Density-matrix conditions for a ring of 9 sites with bonds to first and second neighbours in the Hubbard model

The nine sites have one orbital each, and the 18 bonds are 1–2–…–9, 1–3, 1–8, 1–9, 2–4, 2–9, 3–5, 4–6, 5–7, 6–8 and 7–9. The Hamiltonian is H = −t Σ hᵢⱼ + U Σ nᵢ↑nᵢ↓, where hᵢⱼ = Σσ (c†ᵢσ cⱼσ + h.c.) hops along a bond. Here t = 1 and U = 8, so energies are in units of t.

We bound E₀, the lowest energy of this finite lattice model with 11 electrons and any spin, by minimizing ⟨H⟩ under conditions that every two-electron density matrix obeys. The dual solutions are verified in interval arithmetic.

Bounds are rounded outwards (lower ones down, upper ones up). Gaps, gains and their percentages come from the printed numbers.

The one-electron levels are −4, −1.879 (twice), 0.347 (twice), 1.532 (twice) and 2 (twice), so 11 free electrons leave an open shell, with one in the two orbitals at 1.532. The best determinant found gives E₀ ≤ 9.309 and a Lanczos vector of spin 3/2 over 10,584 determinants gives E₀ ≤ 8.339, a correlation energy of 0.970.

Averaged over spin rotations and the 18 permutations of the sites that preserve H, the one- and two-electron density matrices have 130 distinct entries, which fix ⟨H⟩ and are tied by ⟨Σnᵢ⟩ = 11 and ⟨c†c(Σnᵢ − 11)⟩ = 0. Condition D asks for ⟨A†A⟩ ≥ 0 for every combination A of products cc, which gives blocks of 45 singlet and 36 triplet pairs. Alone, it lets all 55 electron pairs take the ground state of two electrons with the one-body terms divided by 10. That energy is at least −0.7238 for a singlet and −0.5880 for a triplet, so E₀ ≥ 55×(−0.7238) = −39.8090. This puts 9.69 electrons in one orbital.

Q does the same for c†c†, and G for c†c less a constant, with 81 charge and 81 spin operators. T1 and T2 ask for ⟨A†A + AA†⟩ ≥ 0 with A made of ccc or of c†cc, in which three-electron terms cancel; T2 has 729 spin-½ and 324 spin-3/2 operators. Symmetry splits the blocks further.

conditions | largest block | seconds | E₀ ≥ | gap/correlation energy
DQ | 25 | 0.1 | 5.486 | 294%
DG | 41 | 0.3 | 4.555 | 390%
DQG | 41 | 0.4 | 7.063 | 132%
DQG + T1 | 120 | 1.5 | 7.379 | 99%
DQG + T2 terms within a bond | 59 | 0.5 | 7.077 | 130%
DQG + T2 terms on any two sites | 113 | 0.9 | 7.196 | 118%
DQG + T1 + T2 | 365 | 33 | 7.682 | 68%
DQG at Sᶻ = ½, without the spin average | 81 | 2.0 | 7.144 | 123%

The optima found violate the missing conditions by these lowest eigenvalues, for A with a unit vector of coefficients over distinct products of spin orbitals.

optimum | Q (singlet, triplet) | G (charge, spin) | T1 (spin ½, 3/2) | T2 (spin ½, 3/2)
D | −4.1, −4.1 | −8.3, −44 | −4.3, −4.3 | −44, −44
DQ | imposed | −0.37, −0.42 | −0.15, −0.11 | −0.51, −0.51
DG | −0.22, −0.077 | imposed | −0.14, −0.053 | −0.24, −0.15
DQG | imposed | imposed | −0.096, −0.023 | −0.12, −0.064
DQG + T1 | imposed | imposed | imposed | −0.037, −0.028

A most violated T2 operator at the DQG optimum has 0.02%, 39.99% and 59.99% of its weight on one, two and three sites. Of the 0.619 that T1 and T2 gain together, T1 alone brings 51% and T2 within bonds 2%. Taking one block out of DQG lowers its unrounded bound by 2.127 for Q's singlets, 0.263 for G's spin block, 0.134 for D's singlets, 0.084 for Q's triplets and 0.055 for G's charge block, and by under 0.001 for D's triplets. Some of the uncertified optimal moments compare with the symmetry-averaged trial state's as follows.

moment | DQ | DQG | all five | trial state
⟨n₁↑n₁↓⟩ | 0.228 | 0.233 | 0.237 | 0.239
⟨h₁₂⟩ | 0.336 | 0.446 | 0.446 | 0.457
⟨h₁₃⟩ | 0.878 | 0.630 | 0.600 | 0.527
⟨S₁·S₂⟩ | −0.008 | −0.020 | 0.008 | 0.053
⟨S₁·S₃⟩ | −0.370 | −0.138 | −0.122 | −0.085
natural occupation 5 | 1.783 | 1.448 | 1.394 | 1.264
natural occupation 6 | 0.621 | 0.859 | 0.838 | 0.817
natural occupation 7 | 0.621 | 0.859 | 0.838 | 0.817

As U varies, the first three rungs give these lower bounds.

U | best determinant | trial spin | E₀ ≤ | DQ | DG | DQG | last gap/correlation energy
−4 | −26.488 | 1/2 | −27.782 | −94.052 | −29.557 | −29.099 | 102%
1 | −9.264 | 1/2 | −9.379 | −9.731 | −9.573 | −9.439 | 52%
2 | −5.936 | 1/2 | −6.385 | −7.297 | −6.975 | −6.604 | 49%
4 | 0.078 | 1/2 | −0.980 | −2.859 | −2.566 | −1.639 | 62%
8 | 9.309 | 3/2 | 8.339 | 5.486 | 4.555 | 7.063 | 132%
16 | 25.891 | 1/2 | 24.947 | 21.709 | 16.333 | 23.439 | 160%